The magnetization curve of the spin-(½, ½, 3/2) Heisenberg chain of edge-sharing pentagons

Each cell n ∈ ℤ has spins aₙ, bₙ and cₙ of lengths ½, ½ and 3/2 (ħ = 1), and

H = H₀ − h Sᶻ_total, with H₀ = Σₙ [aₙ·bₙ₊₁ + 0.75 (bₙ·cₙ + cₙ·aₙ₊₁) + 1.5 aₙ·bₙ].

Bound M, the ground state's Sᶻ per cell, for h ≥ 0.

Bounds on energies, M and h are rounded outwards (lower ones down, upper ones up). Widths come from the printed bounds.

Let e(h) be the ground-state energy per cell. At h = 2.1, the translates of

K = a₁·b₂ + 0.75 b₁·c₁ + 0.75 c₁·a₂ + 0.75 a₁·b₁ + 0.75 a₂·b₂ − 0.5 aᶻ₁ − 1.6 aᶻ₂ − 1.5 bᶻ₁ − 0.6 bᶻ₂ − 2.1 cᶻ₁

add up to H. The lowest sectors of K begin at −4.048 for total Sᶻ = ½ (15 states), −4.5702 for 3/2 (11), −4.468 for 5/2 (5) and −3.5 for 7/2 (1). So e(2.1) ≥ −4.571.

Below, L ≤ e comes in the same way from clusters of up to eight spins, with the best added operator that cancels between translates. These are separate certificates, which are not printed, and L(2.1) = −4.501 improves on the bound from K. A matrix-product state with ⟨H₀⟩ ≤ ε and magnetization m (both rounded safely) gives e ≤ U = ε − hm, rounded up. Reversing all spins shows that M ≥ 0 for h > 0. A ground state at h is a trial state at h′, so (h′ − h)M ≤ U(h) − L(h′), and the best h′ on each side gives the last column. A cluster certificate proves M = 2.5 for h > 3.627.

h | ε | m | U | L | proved M
0 | −2.1649 | 0 | −2.1649 | −2.212 | within ±0.47
0.3 | −2.1073 | 0.5 | −2.2573 | −2.303 | 0.15 to 0.71
0.6 | −2.0593 | 0.5805 | −2.4076 | −2.469 | 0.34 to 1.18
0.9 | −1.5114 | 1.3049 | −2.6858 | −2.759 | 0.72 to 1.51
1.2 | −1.3313 | 1.5 | −3.1313 | −3.142 | 1.24 to 1.52
1.5 | −1.3313 | 1.5 | −3.5813 | −3.592 | 1.464 to 1.533
1.8 | −1.3313 | 1.5 | −4.0313 | −4.042 | 1.482 to 1.566
2.1 | −1.2628 | 1.5327 | −4.4814 | −4.501 | 1.48 to 1.73
2.4 | −0.9243 | 1.6855 | −4.9695 | −4.999 | 1.56 to 1.84
2.7 | −0.674 | 1.7837 | −5.4899 | −5.523 | 1.64 to 1.92
3 | −0.3795 | 1.8869 | −6.0402 | −6.07 | 1.73 to 2.00
3.3 | 0.0054 | 2.0089 | −6.6239 | −6.64 | 1.84 to 2.12
3.6 | 0.8656 | 2.2557 | −7.2549 | −7.2588 | 2.04 to 2.49
3.9 | 1.75 | 2.5 | −8 | −8 | 2.5

The trial energy −1.3313 − 1.5h exceeds L(1.2) by at most 0.0107 and L(2.1) by at most 0.0197, so 1.5 − 0.0107/(h − 1.2) ≤ M ≤ 1.5 + 0.0197/(2.1 − h) in between. For 1.35 ≤ h ≤ 1.65, this keeps M within 1.42 to 1.55, where 3/2 is 3/5 of saturation. The trial state at h = 1.2 has, averaged over n, ⟨aᶻₙ⟩ = 0.025, ⟨bᶻₙ⟩ = 0.025, ⟨cᶻₙ⟩ = 1.449, ⟨aₙ·bₙ₊₁⟩ = −0.109, ⟨bₙ·cₙ⟩ = −0.154, ⟨cₙ·aₙ₊₁⟩ = −0.154 and ⟨aₙ·bₙ⟩ = −0.661.

At h = 1.5, the rows 1.2 and 2.1 give (−3.142 + 3.5813)/0.3 ≤ M ≤ (−3.5813 + 4.501)/0.6. That interval depends on the cluster (a run of sites in the order a₁, b₁, c₁, a₂, …) as follows. The row a₁…b₂ beats the −4.571 of K on the same cluster, because K has only simple weights and no other added operator.

best of up to three clusters of each length, by the sum of both L | L(1.2) | L(2.1) | M(1.5) | width, as a part of saturation | time
a₁…b₂ | −3.327 | −4.556 | 0.84 to 1.63 | 32% | 0.2 s
a₁…c₂ | −3.235 | −4.532 | 1.15 to 1.59 | 18% | 0.6 s
c₁…c₃ | −3.17 | −4.517 | 1.37 to 1.56 | 7.6% | 5 s
first table (up to 8 spins) | −3.142 | −4.501 | 1.464 to 1.533 | 2.8% | 6 s

The rounded table can't prove an exactly flat plateau, but it limits how wide one can be. A state of magnetization M has ⟨H₀⟩ ≥ L + hM for every row of the first table. To be a ground state it must lie at or below every trial energy, which is possible only between the fields listed here for chosen values of M.

M | ⟨H₀⟩ ≥ | lowest h | highest h
1/2 | −2.153 | (−2.153 + 2.1649)/0.5 ≥ 0.02 | (−1.5114 + 2.153)/(1.3049 − 0.5) ≤ 0.80
3/2 | −1.342 | (−1.342 + 1.5114)/(1.5 − 1.3049) ≥ 0.86 | (−0.9243 + 1.342)/(1.6855 − 1.5) ≤ 2.26